Cutting a dodecahedron into fragments: lower bounds in the Hubbard model

The 20 sites have one orbital each, and the 30 bonds are 1–2–…–20, 1–11, 1–20, 2–9, 3–7, 4–20, 5–18, 6–16, 8–15, 10–14, 12–19 and 13–17. The Hamiltonian is H = −t Σ hᵢⱼ + U Σ nᵢ↑nᵢ↓, where hᵢⱼ = Σσ (c†ᵢσ cⱼσ + h.c.) hops along a bond. Here t = 1 and U = 6, so energies are in units of t.

We bound E₀, the lowest energy of this finite lattice model with 19 electrons, using interacting pieces of at most six sites.

Bounds are rounded outwards (lower ones down, upper ones up), unless marked “about”. Gaps and percentages come from the printed numbers.

From above, the best determinant found gives −9.277 and a matrix-product state of bond dimension 300 gives E₀ ≤ −11.952, with a hopping energy of −19.5. For a lower bound, put xᵢ = nᵢ − 1 and qᵢ = xᵢ²/2. Since Σxᵢ = −1, the on-site terms equal 6Σqᵢ − 3, and any multiple μ(Σxᵢ + 1) can be subtracted. If H is cut into pieces, E₀ is at least the sum of their lowest eigenvalues, each taken over all electron numbers N and spins S (Anderson's bound).

Start with the pentagons. Each term is shared equally among those of the 12 pieces that contain it. Here μ = −1.8, which leaves a constant of −1.2. Like pieces share a row.

piece | how many | N, S | energy ≥
−0.5(h₁₂ + h₁,₂₀ + h₂₃ + h₃₄ + h₄,₂₀) + 2(q₁ + q₂ + q₃ + q₄ + q₂₀) + 0.6(x₁ + x₂ + x₃ + x₄ + x₂₀) | 12 | 4, 1 | −1.392

So E₀ ≥ −1.2 − 12×1.392 = −17.904.

The next table tunes the shares, then adds a free-electron piece that spans the whole graph (its minimum is −Σ|one-electron levels|), and then lets overlapping pieces trade terms Sᵢ·Sⱼ, xᵢxⱼ and longer hops that cancel in the sum. Each entry has its own tuned μ.

pieces | how many | sites in each | equal | tuned | free piece | trades | gap/hopping energy | seconds
bonds | 30 | 2 | −36.38 | −36.38 | −25.97 | −25.97 | 72% | 0.2
stars (a site and its neighbours) | 20 | 4 | −20.56 | −17.99 | −17.99 | −17.98 | 31% | 0.4
connected triples | 60 | 3 | −25.10 | −23.93 | −22.56 | −21.87 | 51% | 0.3
pentagons | 12 | 5 | −17.08 | −17.08 | −17.08 | −17.08 | 26% | 0.6
connected sets of four | 140 | 4 | −24.00 | −17.99 | −17.99 | −17.57 | 29% | 1.2
bonds with all their neighbours | 30 | 6 | −19.98 | −16.88 | −16.88 | −15.71 | 19% | 7.2

For the bonds with all their neighbours, the three steps remove 39%, 0% and 15% of the equal shares' gap. Without the free piece, the tuned bonds do worse than simply dropping U, which gives about −29.42.

Here is a whole certificate on the bonds with all their neighbours, with the shares from the column “tuned” rounded. Here μ = −0.9, which leaves a constant of −2.1. Copies are images under the symmetries of H. A piece's slack is its mean in the symmetry-averaged trial state less its bound.

piece | copies | N, S | energy ≥ | slack
−0.15(h₁₂ + h₂₉ + h₃₄ + h₃₇) − 0.4h₂₃ + 0.15(q₁ + q₄ + q₇ + q₉) + 1.7(q₂ + q₃) + 0.05(x₁ + x₄ + x₇ + x₉) + 0.2(x₂ + x₃) | 30 | 4, 0 | −0.503 | 0.175

So E₀ ≥ −2.1 − 30×0.503 = −17.190. The best entry in the table of all the cuts gives −15.71 ≤ E₀ ≤ −11.952.